Thermal magnetization of the spin-½ Ising ferromagnet in a tilted field on the square lattice with two types of bond at T = 6

The infinite square lattice has a site at each integer (x,y). Sites that differ by (1,0) share a bond of type 1, and those that differ by (0,1) share a bond of type 2. Each site has Pauli matrices X, Y, Z, and H is the sum of −ZᵢZⱼ over bonds of type 1, −(1/2) ZᵢZⱼ over bonds of type 2 and −2 Xᵢ − 2 Zᵢ over sites. Bound ⟨Z₁⟩, where spin 1 is on the site at (0,0), in any equilibrium state at temperature T = 6 that has all of H's symmetries.

Bounds are rounded outwards (lower ones down, upper ones up), unless marked "about". Gaps come from the printed numbers.

In equilibrium no local operator a can lower the free energy, which gives the energy–entropy balance ⟨a†[H,a]⟩/T ≥ ⟨a†a⟩ ln(⟨a†a⟩/⟨aa†⟩). The right side is convex, and so at least its tangent (1 + t)⟨a†a⟩ − c⟨aa†⟩ whenever c ≥ eᵗ.

Number the nearby sites 2 = (1,0), 3 = (−1,0), 4 = (0,1), 5 = (0,−1), 6 = (2,0), 7 = (1,1), 8 = (1,−1). Then [H, X₁] = −2iY₁Z₂ − 2iY₁Z₃ − iY₁Z₄ − iY₁Z₅ − 4iY₁ and [H, Z₁] = 4iY₁, and so on. Symmetry, with complex conjugation, reduces the averages needed below to m₁ = ⟨Z₁⟩, m₂ = ⟨X₁⟩, m₃ = ⟨X₁Z₂⟩, m₄ = ⟨Z₁Z₂⟩, m₅ = ⟨Z₁Z₄⟩, m₆ = ⟨X₁Z₄⟩, m₇ = ⟨Z₁Z₂Z₃⟩, m₈ = ⟨Z₁Z₂Z₄⟩, m₉ = ⟨Z₂Z₃⟩ and m₁₀ = ⟨Z₂Z₄⟩. Each inequality is scaled to whole numbers.

For a lower bound:
a = X₂ + iY₂ + Z₂ has ⟨a†a⟩ = 3 − 2m₁ + 2m₂, ⟨aa†⟩ = 3 + 2m₁ − 2m₂ and ⟨a†[H,a]⟩ = −8m₁ + 4m₂ − 4m₃ + 8m₄ + 4m₅ − 2m₆, and with t = 1/4, c = 9/7 gives 9 + 314m₁ − 370m₂ − 56m₃ + 112m₄ + 56m₅ − 28m₆ ≥ 0.
a = X₂ + iY₂ + Z₂ − iZ₁Y₂ has ⟨a†a⟩ = 4 − 4m₁ + 2m₂ − 2m₃ + 2m₄, ⟨aa†⟩ = 4 − 2m₂ + 2m₃ − 2m₄ and ⟨a†[H,a]⟩ = 4 − 8m₁ + 12m₂ − 12m₃ + 4m₄ + 6m₅ − 2m₆ − 4m₇ − 4m₈ + 4m₉ + 4m₁₀, and with t = 1/2, c = 5/3 gives 4 + 14m₁ − 13m₂ + 13m₃ − 17m₄ + 3m₅ − m₆ − 2m₇ − 2m₈ + 2m₉ + 2m₁₀ ≥ 0.
a = X₂ + iY₂ − Z₁X₂ − iZ₁Y₂ has ⟨a†a⟩ = 4 − 8m₁ + 4m₄, ⟨aa†⟩ = 4 − 4m₄ and ⟨a†[H,a]⟩ = −8 + 16m₂ − 16m₃ + 8m₅ − 8m₇ − 8m₈ + 8m₉ + 8m₁₀, and with t = 1/2, c = 5/3 gives −1 + 18m₁ + 4m₂ − 4m₃ − 19m₄ + 2m₅ − 2m₇ − 2m₈ + 2m₉ + 2m₁₀ ≥ 0.
a = X₂ + iY₂ − Z₂ has ⟨a†a⟩ = 3 − 2m₁ − 2m₂, ⟨aa†⟩ = 3 + 2m₁ + 2m₂ and ⟨a†[H,a]⟩ = −16 + 12m₂ + 4m₃ + 8m₄ + 4m₅ + 2m₆, and with t = −1/2, c = 5/8 gives −55 + 54m₁ + 102m₂ + 16m₃ + 32m₄ + 16m₅ + 8m₆ ≥ 0.
a = X₂ + iY₂ + Z₁X₂ + iZ₁Y₂ has ⟨a†a⟩ = 4 − 4m₄, ⟨aa†⟩ = 4 + 8m₁ + 4m₄ and ⟨a†[H,a]⟩ = −24 − 16m₁ + 16m₂ + 32m₄ + 8m₅ + 8m₇ + 8m₈ − 8m₉ − 8m₁₀, and with t = −1/2, c = 5/8 gives −21 + 14m₁ + 16m₂ + 59m₄ + 8m₅ + 8m₇ + 8m₈ − 8m₉ − 8m₁₀ ≥ 0.
Added with weights 1, 13, 35, 2, 12, these make −336 + 1402m₁ − 3m₂ + 5m₃ − 2m₄ + 293m₅ − 25m₆ ≥ 0. As no m exceeds 1 in size, m₁ ≥ 4/701, about 0.006.

For an upper bound:
a = X₂ − iY₂ has ⟨a†a⟩ = 2 + 2m₁, ⟨aa†⟩ = 2 − 2m₁ and ⟨a†[H,a]⟩ = 8 + 20m₁ + 4m₂ + 8m₄ + 4m₅, and with t = 2, c = 15/2 gives 31 − 53m₁ + 2m₂ + 4m₄ + 2m₅ ≥ 0.
As no m exceeds 1 in size, m₁ ≤ 39/53, about 0.736.

Imposing this for every a on k connected sites, at 12 equally spaced t up to ±1.1, with stationarity and positive density matrices on k + 1 sites, is a semidefinite program. Gaps are relative to the last interval's midpoint, 0.491.
k | shapes of k sites | unknown averages | m₁ ≥ | m₁ ≤ | gap | time
1 | 1 | 10 | −0.116 | 0.735 | 173% | 0.3 s
2 | 2 | 56 | 0.374 | 0.565 | 39% | 0.3 s
3 | 3 | 431 | 0.437 | 0.544 | 22% | 13 s

At k = 3, the range is [−0.454, 0.921] without the balance inequalities, [0.424, 0.921] with only the negative t, [0.263, 0.545] with only the positive t, and [0.423, 0.619] with four t up to ±0.9. Leaving out stationarity gives [0.418, 0.559]. At other temperatures, with the t spaced to suit, it is [0.091, 0.097] at T = 24, [0.199, 0.222] at T = 12, [0.768, 0.921] at T = 3 and [0.913, 0.921] at T = 3/2.